Which of P, Q, G, T1 and T2 are needed: 9 electrons in 8 orbitals of CoClH₃²⁻

CoClH₃²⁻, square planar at the metal. It lies in the yz plane. Bond lengths in Å: Co–H3, Co–H4 1.55. We keep 9 electrons in 8 localized ROHF/def2-SVP orbitals of the doublet, and freeze the other 40. Filled in the mean field: 1 = dyz(Co), 2 = dxz(Co), 3 = σ(Co–H3), 4 = σ(Co–H4). Half filled: 5 = d(Co). Empty: 6 = σ*(Co–H3), 7 = outer σ(Co–H4), 8 = outer dxz(Co). Outer orbitals lie beyond the valence shells.

H = Σ h_pq E_pq + ½ Σ (pq|rs)(E_pq E_rs − δ_qr E_ps), where E_pq = a_p†a_q + b_p†b_q, and a and b annihilate up and down electrons. Our bounds are for this finite model, defined by these rounded integrals, with h_pq = h_qp, (pq|rs) = (qp|rs) = (rs|pq) and all others zero. Repulsion integrals under 10 were replaced by their mean field. All energies are in millihartree.
h11 = −5035, h22 = −5013, h33 = −2814, h44 = −2753, h55 = −4843, h66 = −4193, h77 = −1888, h88 = −2490, h14 = −1, h28 = 913, h34 = 46, h35 = 153, h36 = −583, h37 = 420, h45 = 135, h46 = 510, h47 = 440, h56 = 226, h57 = 52, h67 = 126
(11|11) = 954, (11|22) = 878, (11|33) = 362, (11|44) = 356, (11|55) = 844, (11|66) = 765, (11|77) = 296, (11|88) = 600, (22|22) = 947, (22|33) = 362, (22|44) = 340, (22|55) = 874, (22|66) = 742, (22|77) = 294, (22|88) = 635, (33|33) = 540, (33|44) = 246, (33|55) = 346, (33|66) = 375, (33|77) = 275, (33|88) = 355, (44|44) = 541, (44|55) = 340, (44|66) = 321, (44|77) = 285, (44|88) = 303, (55|55) = 902, (55|66) = 712, (55|77) = 290, (55|88) = 599, (66|66) = 684, (66|77) = 277, (66|88) = 528, (77|77) = 235, (77|88) = 270, (88|88) = 512
(12|12) = 36, (15|15) = 39, (16|16) = 16, (18|18) = 12, (25|25) = 25, (26|26) = 27, (28|28) = 135, (36|36) = 61, (37|37) = 28, (38|38) = 24, (46|46) = 19, (47|47) = 32, (56|56) = 34, (58|58) = 10, (68|68) = 10, (78|78) = 13
(11|28) = −216, (11|34) = −19, (11|35) = −28, (11|36) = 124, (11|37) = −64, (11|45) = −27, (11|46) = −99, (11|47) = −68, (11|56) = −42, (11|57) = −12, (11|67) = −24, (22|28) = −238, (22|34) = −17, (22|35) = −30, (22|36) = 120, (22|37) = −65, (22|45) = −21, (22|46) = −92, (22|47) = −64, (22|56) = −59, (22|57) = −14, (22|67) = −25, (33|35) = −14, (33|36) = −65, (33|37) = −47, (33|46) = −19, (33|47) = −31, (33|56) = −12, (33|67) = −17, (44|28) = −22, (44|36) = 25, (44|37) = −28, (44|45) = −13, (44|47) = −49, (55|28) = −211, (55|34) = −16, (55|35) = −25, (55|36) = 114, (55|37) = −60, (55|45) = −25, (55|46) = −88, (55|47) = −64, (55|56) = −45, (55|57) = −16, (55|67) = −25, (66|28) = −167, (66|34) = −17, (66|35) = −24, (66|36) = 87, (66|37) = −54, (66|45) = −20, (66|46) = −83, (66|47) = −55, (66|56) = −38, (66|57) = −10, (66|67) = −21, (77|28) = −15, (77|37) = −21, (77|47) = −22, (88|28) = −97, (88|35) = −15, (88|36) = 60, (88|37) = −57, (88|45) = −11, (88|46) = −51, (88|47) = −50, (88|56) = −29, (88|57) = −14, (88|67) = −21
(12|18) = −12, (28|35) = 11, (28|36) = −43, (28|46) = 33, (28|56) = 25, (35|56) = 10, (36|46) = −19, (36|56) = −10, (38|78) = −15

We want the energy E of the lowest doublet to within 1. In which order should the standard conditions be added, and which make others redundant? The variational 2-RDM (two-electron reduced density matrix) lower bound, or bootstrap, is a semidefinite program. Its unknowns are the one- and two-body moments (expectation values), and it minimizes ⟨H⟩ under conditions that the true state meets. The moments that it finds, the minimizer, need not be those of any state. They can be taken real, and averaged over spin rotations and the changes of orbitals' signs that leave H unchanged. For an open shell, averaging over rotations makes the program smaller but the bound weaker. They obey the sum rules ⟨N⟩ = 9, ⟨E_pq N⟩ = 9⟨E_pq⟩ and ⟨S²⟩ = ¾. The usual conditions are ⟨O†O⟩ ≥ 0 for every O that removes two electrons (the P condition), adds two (Q) or moves one (G), and each splits into a singlet and a triplet block by the spin of O. We start with P alone. We leave aside doublet T2, which is by far the largest block. At each step we try several further conditions, and keep the cheapest that meets the target, or else the cheapest that gains at least two thirds as much as the best.

For orbital 1, say, α1 = a1†a1, β1 = b1†b1, α1′ = 1 − α1, n1 = E11, m1 = 2 − n1, q1 = n1 − 1, S1 is its spin, and z1, s1 and d1 project on zero, single and double occupation. A configuration lists the number of electrons in each orbital. The upper bound comes from a truncated configuration-interaction (CI) trial state, here CISDT (up to three electrons moved from 22221000), at −18266.360. Its main configurations, with their weights rounded down, are 22221000 97.6%, 22121100 0.42%, 22021200 0.29%, 20221200 0.28%, 21121101 0.26%, 20221002 0.21%. We build several such states with the help of full CI, which is affordable here, and pick one with a small error. Full CI also guides the search, by showing how much is left to gain. Numbers are computed in floating point unless they are called proved. Proved bounds are rounded outwards. Unproved energies and gains can be off by 1 in their last digit, as we round them so that they add up. Working uses the printed numbers, an expectation value given without working uses the unrounded moments, and a 0 may be a small number rounded.

Step 1. P alone gives −24207.257, which leaves a gap of 5940.897. We show a few of the moments, rounded, in units of 10⁻³. We mostly pick ones that differ a lot from the trial state's, or that a test below depends on.
moment | meaning | trial state | minimizer
m2 | holes in dxz(Co) | 15 | −2046
z2 | dxz(Co) empty | 5 | −3046
z3 | σ(Co–H3) empty | 4 | −2741
m2m3 | holes in dxz(Co) times holes in σ(Co–H3) | 3 | 15120
S2·S4 | spin correlation of dxz(Co) and σ(Co–H4) | 0 | −2702
E63 | an electron from σ(Co–H3) to σ*(Co–H3) | 72 | −726
E82 | an electron from dxz(Co) to outer dxz(Co) | 28 | −1343
Against the trial state, the minimizer changes the terms of H that move no electrons by −2710.44. Among the others, it saves most on moving an electron from dxz(Co) to outer dxz(Co) (−2293.65).

To find the numbered tests, we scan thousands of simple inequalities at the minimizer, and pick a few that it breaks, favouring short ones with a large estimated gain.

(1) An odd number of electrons in dxz(Co) and σ(Co–H4) leaves a net spin. With Y = m2 − 2 m3 − m4 + 1 and T = S2 + S4, Y + 2Tz is odd, so its square is at least 1, and averaging over rotations gives 3Y² + 4T² ≥ 3.
⟨Y²⟩ = ⟨1 + 3 m2 − m4 + 2 z2 + 8 z3 + 2 z4 − 4 m2m3 − 2 m2m4 + 4 m3m4⟩ = 1000 + 3(−2046) − 1500 + 2(−3046) + 8(−2741) + 2(500) − 4(15120) − 2(−1357) + 4(−4481) = −109348
⟨T²⟩ = ⟨¾ s2 + ¾ s4 + 2 S2·S4⟩ = ¾(4046) + ¾(500) + 2(−2702) = −1994.5
⟨3Y² + 4T² − 3⟩ = 3(−109348) + 4(−1994.5) − 3000 = −339022, which is impossible. The trial state gives 243.

(2) This tests a diagonal element of Q on dxz(Co), with u = a2†b2†.
⟨u†u⟩ = ⟨α2′β2′⟩ = −3046, which is impossible. The trial state gives 5.2.

Erdahl's T1 condition is ⟨O†O + OO†⟩ ≥ 0 for any sum O of products of three annihilators. The three-body terms cancel. T2 is like T1, but for products of a creator followed by two annihilators. Doublet or quartet limits O to that spin.
A condition's cost is its number of Lagrange multipliers: one for an equation or inequality, and r(r + 1)/2 for each spin block with r rows, which makes 6304 for P, Q and G. Its least eigenvalue is that of its matrix at the current minimizer, in the moments' units, with a row for each distinct product of operators. Its gain is the rise in the bound when we add it and solve again.
condition | cost | least eigenvalue | gain
singlet Q | 666 | −3492 | 3425.410
triplet Q | 406 | −1487 | 3350.301
singlet G | 2080 | −14593 | 5816.253
triplet G | 2080 | −7206 | 3651.922
doublet T1 | 14196 | −3496 | 5444.768
quartet T1 | 1596 | −1488 | 3212.394
quartet T2 | 25200 | −7740 | 5504.282
We keep singlet G, and the gap falls to 124.644.

Step 2.
moment | meaning | trial state | minimizer
m1 | holes in dyz(Co) | 2 | 546
m2 | holes in dxz(Co) | 15 | 546
q5 | excess electrons in d(Co) | 0 | 456
z3 | σ(Co–H3) empty | 4 | 199
E63 | an electron from σ(Co–H3) to σ*(Co–H3) | 72 | 394

(3) This tests a diagonal element of T1 on d(Co) and outer dxz(Co), with u = a5b5a8, writing (u,v) for ⟨u†v + vu†⟩.
(u,u) = ⟨α5β5α8 + α5′β5′α8′⟩ = ⟨1 − α5 − β5 − α8 + α5β5 + α5α8 + β5α8⟩ = 1000 − 728 − 728 − 4 + 337 + 0 + 0 = −123, which is impossible. The trial state gives 0.5.

(4) Let T = S3 + S4 + S5, the spin of σ(Co–H3), σ(Co–H4) and d(Co), and X = s5 − s3 − s4. If just 5 is singly occupied, X = 1 and a spin is left over, so T² ≥ ¾. Otherwise X ≤ 0. So T² ≥ ¾X.
⟨T² − ¾X⟩ = ⟨(3/2) s3 + (3/2) s4 + 2 S3·S4 + 2 S3·S5 + 2 S4·S5⟩ = (3/2)(−563) + (3/2)(−82) + 2(−208) + 2(−155) + 2(−58) = −1809.5, which is impossible. The trial state gives 10.5.

condition | cost | least eigenvalue | gain
singlet Q | 666 | −161 | 96.174
triplet Q | 406 | −245 | 59.560
triplet G | 2080 | −520 | 87.759
doublet T1 | 14196 | −241 | 111.069
quartet T1 | 1596 | −250 | 66.250
quartet T2 | 25200 | −605 | 103.082
We keep singlet Q, and the gap falls to 28.470.

Step 3.
moment | meaning | trial state | minimizer
m1 | holes in dyz(Co) | 2 | 209
m4 | holes in σ(Co–H4) | 6 | −11
n6 | electrons in σ*(Co–H3) | 27 | 220
S2·S8 | spin correlation of dxz(Co) and outer dxz(Co) | −4 | −21
E63 | an electron from σ(Co–H3) to σ*(Co–H3) | 72 | 170

(5) This tests a diagonal element of T2 on dxz(Co) and outer dxz(Co), with u = b8†a2a8.
(u,u) = ⟨α2α8β8′ + α2′α8′β8⟩ = ⟨α8 − α2′α8 + α2′β8 − α8β8⟩ = 6 − 6 + (−8) − 14 = −22, which is impossible. The trial state gives 0.

(6) This tests a diagonal element of T1 on σ(Co–H4), σ*(Co–H3) and outer dxz(Co), with u = a4a6a8.
(u,u) = ⟨α4α6α8 + α4′α6′α8′⟩ = ⟨α4′ − α4′α6 − α4′α8 + α6α8⟩ = −6 − 12 − 5 + 1 = −22, which is impossible. The trial state gives 1.9.

condition | cost | least eigenvalue | gain
triplet Q | 406 | −42 | 8.774
triplet G | 2080 | −70 | 20.629
doublet T1 | 14196 | −40 | 16.832
quartet T1 | 1596 | −48 | 13.278
quartet T2 | 25200 | −93 | 24.443
We keep triplet G, and the gap falls to 7.841.

Step 4. The unit is now 10⁻⁴.
moment | meaning | trial state | minimizer
q5 | excess electrons in d(Co) | −4 | 213
s5 | d(Co) singly occupied | 9991 | 9783
m3n6 | holes in σ(Co–H3) times electrons in σ*(Co–H3) | 213 | 472
S3·S5 | spin correlation of σ(Co–H3) and d(Co) | −26 | −127
E63 | an electron from σ(Co–H3) to σ*(Co–H3) | 722 | 908
Against the trial state, the minimizer changes the terms of H that move no electrons by +9.45. Among the others, it saves most on moving an electron from σ(Co–H3) to σ*(Co–H3) (−3.28), then a pair from σ(Co–H3) to σ*(Co–H3) (−2.48), then a pair from dxz(Co) to outer dxz(Co) (−1.46).

(7) This tests a diagonal element of T1 on σ(Co–H3), σ*(Co–H3) and outer dxz(Co), with u = a3a6b8.
(u,u) = ⟨α3α6β8 + α3′α6′β8′⟩ = ⟨α3′ − α3′α6 − α3′β8 + α6β8⟩ = 135 − 134 − 39 + 17 = −21, which is impossible. The trial state gives 17.7.

(8) X = β3′ + α5 − α3′ takes integer values, so X(X − 1) ≥ 0.
⟨½X(X − 1)⟩ = ⟨α3′ − α3′β3′ − α3′α5 + β3′α5⟩ = 135 − 96 − 102 + 17 = −46, which is impossible. The trial state gives 23.6.

condition | cost | least eigenvalue | gain
triplet Q | 406 | −20 | 0.265
doublet T1 | 14196 | −69 | 3.246
quartet T1 | 1596 | −32 | 0.783
quartet T2 | 25200 | −72 | 3.827
The last addition has cut the gain of triplet Q from 8.774 to 0.265. We keep doublet T1, and the gap falls to 4.595.

Step 5.
moment | meaning | trial state | minimizer
m1 | holes in dyz(Co) | 25 | 161
q5 | excess electrons in d(Co) | −4 | 106
m3n6 | holes in σ(Co–H3) times electrons in σ*(Co–H3) | 213 | 339
S3·S5 | spin correlation of σ(Co–H3) and d(Co) | −26 | −100
E63 | an electron from σ(Co–H3) to σ*(Co–H3) | 722 | 820

(9) This tests the amplitude for moving an electron from σ(Co–H3) to σ(Co–H4) with the Q operators u = b3†b4†, v = b3†b5† and w = b4†b5†.
⟨u†u⟩ = ⟨β3′β4′⟩ = −2, which is already impossible
⟨v†v⟩ = ⟨β3′β5′⟩ = ⟨β3′ − β3′β5⟩ = 109 − 82 = 27
⟨w†w⟩ = ⟨β4′β5′⟩ = ⟨β4′ − β4′β5⟩ = 47 − 42 = 5
⟨u†v⟩ = ⟨−b5†b4β3′⟩ = −8
⟨u†w⟩ = ⟨b5†b3β4′⟩ = 2
⟨v†w⟩ = ⟨−b4†b3 + b4†b3β5⟩ = −44 + 23 = −21
For O = u + v + w, ⟨O†O⟩ = −2 + 27 + 5 + 2(−8) + 2(2) + 2(−21) = −24, which is impossible. The trial state gives 14.4.

(10) An odd number of electrons in σ(Co–H3), σ(Co–H4), σ*(Co–H3) and outer σ(Co–H4) leaves a net spin. With Y = m3 + m4 − n6 − n7 + 1 and T = S3 + S4 + S6 + S7, Y + 2Tz is odd, so 3Y² + 4T² ≥ 3.
⟨Y²⟩ = ⟨1 + 3 m3 + 3 m4 − n6 − n7 + 2 z3 + 2 z4 + 2 d6 + 2 d7 + 2 m3m4 − 2 m3n6 − 2 m3n7 − 2 m4n6 − 2 m4n7 + 2 n6n7⟩ = 9841
⟨T²⟩ = ⟨¾ s3 + ¾ s4 + ¾ s6 + ¾ s7 + 2 S3·S4 + 2 S3·S6 + 2 S3·S7 + 2 S4·S6 + 2 S4·S7 + 2 S6·S7⟩ = 22
⟨3Y² + 4T² − 3⟩ = 3(9841) + 4(22) − 30000 = −389, which is impossible. The trial state gives 138.

condition | cost | least eigenvalue | gain
triplet Q | 406 | −12 | 0.113
quartet T1 | 1596 | −10 | 0.109
quartet T2 | 25200 | −48 | 1.880
We keep quartet T2, and the gap falls to 2.715.

We stop here, at our limit of five steps.

The bound falls short of the target.

T2′ extends T2 by letting each of its two squares add its own single annihilators, on any of the same orbitals, to O.
We are left with singlet P, triplet P, singlet G, singlet Q, triplet G, doublet T1 and quartet T2, which cost 45294 and leave 2.715. For comparison, P, Q and G leave 7.576, and all nine blocks leave 2.656. Adding all of T2′ to those, at a cost of 164856, would leave 0.357.

For the member of the multiplet with Sz = S, which S₊ annihilates, instead of the average over rotations, P, Q and G alone would cost 18200 and leave an energy gap of 4.927.

For the conditions that we kept, the Lagrange multipliers write H as a constant plus terms with nonnegative expectation values (a sum-of-squares certificate, too long to print). Rounding them and the trial state, checking in exact arithmetic and rounding the result outwards proves −18269.076 ≤ E ≤ −18266.360.
Evaluating the certificate in the trial state shows where the remaining gap is, rounded so as to add up: 0.174 in singlet P, 0.079 in triplet P, 1.212 in singlet G, 0.280 in singlet Q, 0.010 in triplet G, 0.508 in doublet T1 and 0.452 in quartet T2. Full CI gives −18266.513, so 0.153 of the gap is the trial state's own error.